Temple and Schur bounds for Cu₂Fe₂ as a triangle with a dangling site

Sites 1, 2 are Cu²⁺ (s = 1/2); sites 3, 4 are Fe³⁺ (s = 5/2). H = Σ J Sᵢ·Sⱼ over 4 bonds (model values, cm⁻¹):
J = 60 on 1–3, 2–3
J = 50 on 1–2
J = 9 on 3–4
Bound E(S), the lowest energy of total spin S, and find the ground state's spin.

Bounds are rounded outwards (lower ones down, upper ones up), and the terms of Schur's sum are rounded up. Errors and differences come from the printed numbers.

With S(…) summing spins, H is H₀ = 50 S₁·S₂ + 60 S(1,2)·S₃ + 9 S(1,2,3)·S₄ plus V = −9 S₁·S₄ − 9 S₂·S₄. If S(1,2) and S(1,2,3) have spins a and b, H₀ has Kambe's levels ε = −5 a(a+1) + 25.5 b(b+1) + 4.5 S(S+1) − 339.375. Piece by piece,
  −9 S₁·S₄ ≥ −9×(1/2)×(5/2) = −11.25
  −9 S₂·S₄ ≥ −9×(1/2)×(5/2) = −11.25
So V ≥ −11.25 − 11.25 = −22.5.

By Weyl, a sector's nth level is at least its nth ε − 22.5; ρ is this bound for n = 2. Its first Kambe state has ⟨H⟩ = η ≥ E, where each bond of V adds J × projection factors × the dot product of the groups it joins. V's squared elements w to other states follow from 6j symbols, and only nonzero ones are listed. Temple gives E ≥ η − Σw/(ρ − η) if η < ρ. The Schur complement gives E ≥ L if L < ρ and Σ w/(ε − 22.5 − L) ≤ η − L.

S = 1, 4 multiplets: (a, b) = (1, 3/2) at ε = −244.75, (1, 5/2) at −117.25, (0, 5/2) at −107.25, (1, 7/2) at 61.25.
  η = −244.75 − 9×(−1/5)×(−21/4) − 9×(−1/5)×(−21/4) = −263.65, and ρ = −139.75.
  To (1, 5/2) at −117.25: w = (−9 − 9)²×49/150 = 105.84
  Temple: E ≥ −263.65 − 105.84/123.9 ≥ −264.505.
  Schur: L = −264.499 works, as 105.84/124.749 ≤ 0.8485 ≤ 0.849.

S = 2, 4 multiplets: (a, b) = (1, 3/2) at ε = −226.75, (1, 5/2) at −99.25, (0, 5/2) at −89.25, (1, 7/2) at 79.25.
  η = −226.75 − 9×(−1/5)×(−13/4) − 9×(−1/5)×(−13/4) = −238.45, and ρ = −121.75.
  To (1, 5/2) at −99.25: w = (−9 − 9)²×21/25 = 272.16
  Temple: E ≥ −238.45 − 272.16/116.7 ≥ −240.783.
  Schur: L = −240.738 works, as 272.16/118.988 ≤ 2.2873 ≤ 2.288.

Diagonalization certifies −264.33329 ≤ E(1) ≤ −264.33328. Errors from that upper end, relative to η − E ≈ −263.65 + 264.33328 = 0.68328, with Schur and Ritz keeping the lowest Kambe states exactly:
  Weyl: ≥ −267.25 (427%)
  Temple: ≥ −264.505 (25%)
  1 state: ≥ −264.499 (24%), ≤ −263.65 (100%)
  2 states: ≥ −264.33340 (0.018%), ≤ −264.33260 (0.10%)
Second-order perturbation theory, −263.65 − 105.84/127.5 ≈ −264.480, is too low by 21% of η − E.

For other spins Weyl gives E(3) ≥ −222.25 from (1, 3/2), E(4) ≥ −186.25 from (1, 3/2), E(0) ≥ −148.75 from (1, 5/2), and no less for the rest. So S = 1 is lowest, by between −240.738 + 264.33328 = 23.59528 and −238.45 + 264.33329 = 25.88329 cm⁻¹.